A sum of squares for three coupled anharmonic coordinates

(a) A particle in three dimensions has H = −∇² + V with V = y⁴/2 + 4y²z² + x²/2 + xy + z²/2 (ħ²/2m = 1). E₀ is its lowest energy. Enclose E₀ between a sum of squares and a Gaussian.
(b) As in (a), with V = y⁴/2 + 4y²z² + x²/2 + xy + 2z².
(c) As in (a), with V = y⁴/2 + 4y²z² + x²/2 + xy + 4z².

Bounds are rounded outwards (lower ones down, upper ones up). Gaps and percentages come from the rounded numbers as printed.

(a) For any real vector field W, H = ΣAᵢ†Aᵢ + U with Aᵢ = ∂ᵢ + Wᵢ and U = V + div W − |W|². So E₀ ≥ min U.

W = (x/2, y/2, z/2) has div W = 3/2 and |W|² = x²/4 + y²/4 + z²/4, so
  U = y⁴/2 + 4y²z² + x²/4 + xy − y²/4 + z²/4 + 3/2
    = (1/2)(y² − 5/4)² + 4y²z² + (1/4)(x + 2y)² + z²/4 + 23/32
and E₀ ≥ 23/32 > 0.71.

W = (x/3, 2y/3, 2z/3) has div W = 5/3 and |W|² = x²/9 + 4y²/9 + 4z²/9, so
  U = y⁴/2 + 4y²z² + 7x²/18 + xy − 4y²/9 + z²/18 + 5/3
    = (1/2)(y² − 10/9)² + 4y²z² + (7/18)(x + 9y/7)² + y²/42 + z²/18 + 85/81
and E₀ ≥ 85/81 > 1.04.

W = (3x/5 + 3y/10, 3x/10 + 9y/10, 7z/10) has div W = 11/5 and |W|² = 9x²/20 + 9xy/10 + 9y²/10 + 49z²/100, so
  U = y⁴/2 + 4y²z² + x²/20 + xy/10 − 9y²/10 + z²/100 + 11/5
    = (1/2)(y² − 1)² + 4y²z² + (1/20)(x + y)² + y²/20 + z²/100 + 17/10
and E₀ ≥ 17/10 = 1.7.

Upper bound. Let ψ² be Gaussian with covariance C = [[α, κ, 0], [κ, β, 0], [0, 0, δ]] and mean 0, so that its kinetic energy is tr C⁻¹/4. Here ⟨V⟩ = 3β²/2 + 4βδ + α/2 + κ + δ/2. With α = 4/5, β = 2/5, δ = 2/5 and κ = −1/5, E₀ ≤ (5/14 + 5/7 + 5/8) + (6/25 + 16/25 + 2/5 − 1/5 + 1/5) = 4167/1400 < 2.98.

So 1.70 ≤ E₀ ≤ 2.98, a gap of 43% of the zero-point energy (2.98). Numerically (uncertified) E₀ ≈ 2.854. On the same scale the lower bounds 0.71, 1.04 and 1.70 miss it by 72%, 61% and 39%, and the upper by 4.2%.

(b) W = (x/2, y/2, z/2) has div W = 3/2 and |W|² = x²/4 + y²/4 + z²/4, so
  U = y⁴/2 + 4y²z² + x²/4 + xy − y²/4 + 7z²/4 + 3/2
    = (1/2)(y² − 5/4)² + 4y²z² + (1/4)(x + 2y)² + 7z²/4 + 23/32
and E₀ ≥ 23/32 > 0.718.

W = (x/3, 2y/3, 4z/3) has div W = 7/3 and |W|² = x²/9 + 4y²/9 + 16z²/9, so
  U = y⁴/2 + 4y²z² + 7x²/18 + xy − 4y²/9 + 2z²/9 + 7/3
    = (1/2)(y² − 10/9)² + 4y²z² + (7/18)(x + 9y/7)² + y²/42 + 2z²/9 + 139/81
and E₀ ≥ 139/81 > 1.716.

W = (3x/5 + 7y/20, 7x/20 + 17y/20, 7z/5) has div W = 57/20 and |W|² = 193x²/400 + 203xy/200 + 169y²/200 + 49z²/25, so
  U = y⁴/2 + 4y²z² + 7x²/400 − 3xy/200 − 169y²/200 + z²/25 + 57/20
    = (1/2)(y² − 17/20)² + 4y²z² + (7/400)(x − 3y/7)² + y²/560 + z²/25 + 1991/800
and E₀ ≥ 1991/800 > 2.488.

Upper bound. Here ⟨V⟩ = 3β²/2 + 4βδ + α/2 + κ + 2δ. With α = 4/5, β = 2/5, δ = 3/10 and κ = −3/20, E₀ ≤ (40/119 + 80/119 + 5/6) + (6/25 + 12/25 + 2/5 − 3/20 + 3/5) < 3.412.

So 2.488 ≤ E₀ ≤ 3.412, a gap of 27% of the zero-point energy (3.47). Numerically (uncertified) E₀ ≈ 3.3454. On the same scale the lower bounds 0.718, 1.716 and 2.488 miss it by 76%, 47% and 25%, and the upper by 1.9%.

(c) W = (x/2, y/2, z/2) has div W = 3/2 and |W|² = x²/4 + y²/4 + z²/4, so
  U = y⁴/2 + 4y²z² + x²/4 + xy − y²/4 + 15z²/4 + 3/2
    = (1/2)(y² − 5/4)² + 4y²z² + (1/4)(x + 2y)² + 15z²/4 + 23/32
and E₀ ≥ 23/32 > 0.718.

W = (x/3, 2y/3, 2z) has div W = 3 and |W|² = x²/9 + 4y²/9 + 4z², so
  U = y⁴/2 + 4y²z² + 7x²/18 + xy − 4y²/9 + 3
    = (1/2)(y² − 10/9)² + 4y²z² + (7/18)(x + 9y/7)² + y²/42 + 193/81
and E₀ ≥ 193/81 > 2.382.

W = (7x/12 + y/3, x/3 + 5y/6, 2z) has div W = 41/12 and |W|² = 65x²/144 + 17xy/18 + 29y²/36 + 4z², so
  U = y⁴/2 + 4y²z² + 7x²/144 + xy/18 − 29y²/36 + 41/12
    = (1/2)(y² − 37/45)² + 4y²z² + (7/144)(x + 4y/7)² + y²/1260 + 24937/8100
and E₀ ≥ 24937/8100 > 3.078.

Upper bound. Here ⟨V⟩ = 3β²/2 + 4βδ + α/2 + κ + 4δ. With α = 4/5, β = 2/5, δ = 1/5 and κ = −1/5, E₀ ≤ (5/14 + 5/7 + 5/4) + (6/25 + 8/25 + 2/5 − 1/5 + 4/5) = 2717/700 < 3.882.

So 3.078 ≤ E₀ ≤ 3.882, a gap of 20% of the zero-point energy (3.96). Numerically (uncertified) E₀ ≈ 3.8314. On the same scale the lower bounds 0.718, 2.382 and 3.078 miss it by 79%, 37% and 19%, and the upper by 1.3%.